Casimir inequalities for a spin-(1, ½, ½, 1) Heisenberg strip with four sites, one pentagon and one hexagon per cell

Each cell n ∈ ℤ has spins aₙ, bₙ, cₙ and dₙ of lengths 1, ½, ½ and 1 (ħ = 1), and

H = Σₙ [aₙ·bₙ + aₙ·dₙ + bₙ·aₙ₊₁ + cₙ·bₙ₊₁ + cₙ·cₙ₊₁ + dₙ·cₙ₊₁].

Bound the ground-state energy per cell, e, in exact rationals by adding angular momenta.

Bounds and percentage ranges are rounded outwards (lower ends down, upper ends up), but a fraction's decimal after ≈ is rounded to the nearest. The gap and percentages come from the printed bounds.

Averaged over n, let x = ⟨aₙ·bₙ⟩, y = ⟨aₙ·dₙ⟩, z = ⟨bₙ·aₙ₊₁⟩, u = ⟨cₙ·bₙ₊₁⟩, v = ⟨cₙ·cₙ₊₁⟩ and w = ⟨dₙ·cₙ₊₁⟩, so that e = x + y + z + u + v + w. A block here is two groups of spins, with one coupling inside each and one between them. The pairs in a group of total length A add up to [A(A + 1) − Σs(s + 1)]/2, and groups of lengths A ≥ B have a scalar product in [−B(A + 1), AB]. A block's lowest level is a linear inequality on the means, and a linear program combines these.

Single bonds give x ≥ −1, y ≥ −2, z ≥ −1, u ≥ −3/4, v ≥ −3/4 and w ≥ −1, so e ≥ −1 − 2 − 1 − 3/4 − 3/4 − 1 = −13/2 = −6.5.

Blocks of three spins:
- a₁·(b₁ + d₁) ≥ −1×(3/2 + 1), so x + y ≥ −5/2 (the last optimum had −3).
- b₁·(a₁ + a₂) ≥ −½×(2 + 1), so x + z ≥ −3/2 (was −2).
- a₂·(b₁ + d₂) ≥ −1×(3/2 + 1), so y + z ≥ −5/2 (was −3).
- c₁·(b₂ + c₂) ≥ −½×(1 + 1), so u + v ≥ −1 (was −3/2).
- c₂·(d₁ + b₃) ≥ −½×(3/2 + 1), so u + w ≥ −5/4 (was −7/4).
- c₂·(c₁ + d₁) ≥ −½×(3/2 + 1), so v + w ≥ −5/4 (was −7/4).
Then e = (1/2)(x + y) + (1/2)(x + z) + (1/2)(y + z) + (1/2)(u + v) + (1/2)(u + w) + (1/2)(v + w) ≥ −5/4 − 3/4 − 5/4 − 1/2 − 5/8 − 5/8 = −5. An optimal point is x = −3/4, y = −7/4, z = −3/4, u = −1/2, v = −1/2, w = −3/4.

Blocks of four spins:
- a₂·(b₁ + b₂ + d₂) ≥ −1×(2 + 1), so x + y + z ≥ −3 (was −13/4).
- c₂·(c₁ + d₁ + b₃) ≥ −½×(2 + 1), so u + v + w ≥ −3/2 (was −7/4).
Then e = (x + y + z) + (u + v + w) ≥ −3 − 3/2 = −9/2 = −4.5. An optimal point is x = −1/2, y = −11/6, z = −2/3, u = −5/12, v = −5/12, w = −2/3. Such blocks of five or six gain nothing in x, y, z, u, v and w alone.

All two-group blocks of up to six among nine consecutive spins (ordered a₁, b₁, c₁, d₁, a₂, …), with 32 unknowns, give e ≥ −4.2320 from 30 inequalities, a separate certificate that is not printed.

From above, take products of blocks in which two groups at full length are coupled to their least total spin. The projection theorem gives the moments, and a bond between blocks has their product. Periods of 1 and 2 cells were searched.
- Single spins, repeated every cell: point a₁, c₁ up and b₁, d₁ down. Then x = −1/2, y = −1, z = −1/2, u = −1/4, v = 1/4 and w = −1/2, so e ≤ −5/2 = −2.5.
- Pairs, repeated every cell: couple a₁ with d₁ to a singlet, so that ⟨a₁·d₁⟩ = −2; couple c₁ with b₂ to a singlet, so that ⟨c₁·b₂⟩ = −3/4. Then x = 0, y = −2, z = 0, u = −3/4, v = 0 and w = 0, so e ≤ −11/4 = −2.75.
- Up to five spins, repeated every cell: couple a₁ + c₂ (spin 3/2) with b₁ + d₁ (spin 3/2) to a singlet, so that, for example, ⟨a₁·d₁⟩ = −5/3, ⟨b₁·c₂⟩ = −5/12 and ⟨a₁·b₁⟩ = −5/6. Then x = −5/6, y = −5/3, z = 0, u = 0, v = 0 and w = −5/6, so e ≤ −10/3 ≈ −3.3333.

Numerically, locally translation-invariant density matrices on 9 spins certify e ≥ −4.032 (2 s for the best cluster tried), and a matrix-product state of bond dimension 32 certifies e ≤ −3.800 (1 s). The gap between the rational bounds −4.2320 (from all two-group blocks) and −10/3 is 0.899, about 24% of |e| ≈ 3.800. By the numerical bounds, the rational lower bound's own error is 22 to 49% of that gap.

The matrix-product state has x = −0.659, y = −1.435, z = −0.563, u = −0.202, v = −0.060 and w = −0.882 (uncertified). Its excess over −9/2, which includes its own error, is the sum of each inequality's slack times its multiplier:

inequality | slack | multiplier | product
x + y + z ≥ −3 | 0.343 | 1 | 0.343
u + v + w ≥ −3/2 | 0.356 | 1 | 0.356

These products, from the rounded means, add up to 0.699.

With coupling J on the w bonds, e = x + y + z + u + v + Jw. Leaving out the uncoupled pairs, the inequalities above give:

J | optimal x, y, z, u, v, w | e ≥
0 to 1 | −1/2, −2, −1/2, −3/4, −1/4, −1/2 | −4 − (1/2)J
1 to 4 | −1, −3/2, −1/2, −1/4, −1/4, −1 | −7/2 − J